Gap of a valence-bond solid of spins 2, 3/2, 5/2 and 3

An infinite chain repeats the sites A, B, C, D, of spins 2, 3/2, 5/2, 3. H = Σhᵢ has P(7/2) on AB, P(3) + 2P(4) on BC, P(7/2) + 2P(9/2) + 3P(11/2) on CD and P(3) + 2P(4) + 3P(5) on DA, where P(J) projects two neighbours on total spin J. Bound the bulk gap Δ.

All bounds are rounded outwards (lower ones down, upper ones up). The percentage width comes from the printed bounds, as does the percentage after “at least”, which is rounded down.

The ground state Ω has n = 1, 2, 3, 3 spin-½ singlets on AB, BC, CD, DA, which caps J at 5/2, 2, 5/2, 2, and is unique by the AKLT argument. With x = Sᵢ·Sᵢ₊₁:
AB: J = 1/2, 3/2, 5/2, 7/2 has x = −9/2, −3, −1/2, 3, so h = (2x + 9)(x + 3)(2x + 1)/630
BC: J = 1, 2, 3, 4 has x = −21/4, −13/4, −1/4, 15/4, so h = −(4x + 21)(4x + 13)(44x − 325)/80640
CD: J = 1/2, 3/2, 5/2, 7/2, 9/2, 11/2 has x = −10, −17/2, −6, −5/2, 2, 15/2, so h = (x + 10)(2x + 17)(x + 6)(94x² − 1163x + 4425)/2494800
DA: J = 1, 2, 3, 4, 5 has x = −8, −6, −3, 1, 6, so h = (x + 8)(x + 6)(5x² − 56x + 291)/7560

Upper bounds. The single mode ΣuᵢSᵢᶻΩ is orthogonal to Ω. Sᵢᶻ raises a bond's total spin J by at most 1, so the bond costs K|uᵢ − uᵢ₊₁|², with K the product of the top J's probability, the mean squared matrix element and the first penalty. Correlations are ⟨SᵢᶻSⱼᶻ⟩ = (Sᵢ+1)(Sⱼ+1)/3 times −n/(n+2) for each bond between.
bond | J: probability | squared element | K | −n/(n+2)
AB | 1/2: 1/4, 3/2: 2/5, 5/2: 7/20 | 5/2 → 7/2: 8/21 | 2/15 | −1/3
BC | 1: 9/16, 2: 7/16 | 2 → 3: 32/45 | 14/45 | −1/2
CD | 1/2: 1/3, 3/2: 32/75, 5/2: 6/25 | 5/2 → 7/2: 10/7 | 12/35 | −3/5
DA | 1: 3/5, 2: 2/5 | 2 → 3: 6/5 | 12/25 | −3/5
For uᵢ = (−1)ⁱ a cell has energy 7984/1575 and squared norm 5495/141, so Δ ≤ 0.131. Optimizing a plane wave that alters Ω's matrix-product tensors on 1, 2, 3 sites (29, 130, 604 parameters, 1 s) gives Δ ≤ 0.127, 0.0988, 0.0969 at a phase per cell of 0. On 2 sites, waves with Sᶻ = 0, 1, 2 give 0.0988, 0.0988, 0.293.

On three sites the penalized spins of the two bonds overlap by 6j symbols. The lowest sectors of h₁ + h₂ with several states in which both bonds can be penalized:
sites | total spin | bond spins | overlaps | least nonzero level
ABC | 2 | 7/2 × 3,4 | [[3√42/70,√10/70]] | 2450E³ − 9800E² + 12051E − 4512 = 0, E = 0.7207
ABC | 3 | 7/2 × 3,4 | [[3√35/35,1/7]] | 245E³ − 980E² + 1152E − 354 = 0, E = 0.4793
ABC | 4 | 7/2 × 3,4 | [[√231/21,√5/7]] | 147E³ − 588E² + 628E − 110 = 0, E = 0.2168
BCD | 2 | 3,4 × 7/2 | [[3√35/35], [1/7]] | 245E³ − 980E² + 1152E − 354 = 0, E = 0.4793
BCD | 3 | 3,4 × 7/2,9/2 | [[√210/21,√231/42], [√66/21,√15/42]] | 2058E⁴ − 12348E³ + 24549E² − 17171E + 1980 = 0, E = 0.1422
BCD | 4 | 3,4 × 7/2,9/2,11/2 | [[√462/63,23√33/198,1/√22], [√22/7,5√77/154,1/√462]] | 0.8115
CDA | 3/2 | 7/2 × 3,4 | [[3√35/35,1/7]] | 245E³ − 980E² + 1152E − 354 = 0, E = 0.4793
CDA | 5/2 | 7/2,9/2 × 3,4,5 | [[29√210/630,13√2/42,√33/63], [√2310/126,√22/42,√3/126]] | 0.1236
CDA | 7/2 | 7/2,9/2,11/2 × 3,4,5 | [[√7/14,11√165/210,√110/35], [5√14/28,89√330/4620,4√55/385], [√2/6,√(3/770),1/√13860]] | 0.6804
DAB | 3/2 | 3 × 7/2 | [[√70/35]] | 35E² − 70E + 33 = 0, E = (35 − √70)/35
DAB | 5/2 | 3,4 × 7/2 | [[3√35/35], [1/7]] | 245E³ − 980E² + 1152E − 354 = 0, E = 0.4793
DAB | 7/2 | 3,4,5 × 7/2 | [[√231/21], [√165/35], [1/√210]] | 1470E⁴ − 10290E³ + 23803E² − 19493E + 2970 = 0, E = 0.1950
Over all sectors, listed or not, the nonzero levels are at least 0.2167 on ABC; 0.1422 on BCD; 0.1236 on CDA; 0.1949 on DAB. As H² ≥ Σ(hᵢ + hᵢ₊₁)² − Σhᵢ², and h² is at most its largest weight times h, H² ≥ γH holds with γ, set by CD, equal to 0.1422 + 0.1236 − 3, which is not positive.

Lower bounds. Let εₘ be the least nonzero level of m consecutive terms with open ends. Terms more than 1 apart commute, so their products are ≥ 0, and ‖h‖ ≤ 3. Squaring the block and adding its translates, as Knabe did, then gives Δ ≥ (mεₘ − 3)/(m − 1), which no length below makes positive. More flexibly, a semidefinite program makes Σᵢⱼhᵢhⱼ/(m − |i − j|) − γΣhᵢ/m + Y⊗1 − 1⊗Y ≥ 0 on the block, where Y acts on the excited states of m − 1 terms, within each total spin. Over all translates Y cancels and only distant products are missing, so H² ≥ γH and Δ ≥ γ.
m | largest matrix | εₘ ≥ | its total spin and sites | unknowns in Y | γ | seconds
2 | 5 | 0.1236 | 5/2, CDA | 9 | fails (≈ −0.76) | 0.05
3 | 18 | 0.1146 | 1, BCDA | 152 | fails (≈ −0.018) | 0.2
4 | 92 | 0.1107 | 5/2, BCDAB | 2752 | 0.0867 | 7
5 | 462 | 0.1112 | 0, BCDABC | – | not run | 2

What mattered at m = 4. Each version of that inequality is limited by a worst block state (uncertified), whose products at distance 0, 1, … add up to about the best γ, in units of its energy. With Y = 0 it has 36, 48, 12, 4% of its energy on successive terms, whereas Y forces equal shares, on average over where the block starts.
version | % of its energy in the leading parts of h | products by distance | γ
Y = 0 | DA(3): 43, CD(7/2): 34, AB(7/2): 12, DA(4): 5, the rest: 6 | 1.077, −1.347, 0.136, 0.002 | none
no products beyond distance 1 | CD(7/2): 31, DA(3): 22, BC(3): 20, AB(7/2): 17, the rest: 10 | 1.105, −1.334 | none
full | CD(7/2): 37, DA(3): 25, BC(3): 19, AB(7/2): 14, the rest: 5 | 1.0475, −1.1298, 0.1653, 0.0037 | 0.0867

So 0.0867 ≤ Δ ≤ 0.0969, a width of 11% of the upper bound. The bound from the best explicit u above is too high by at least 35%.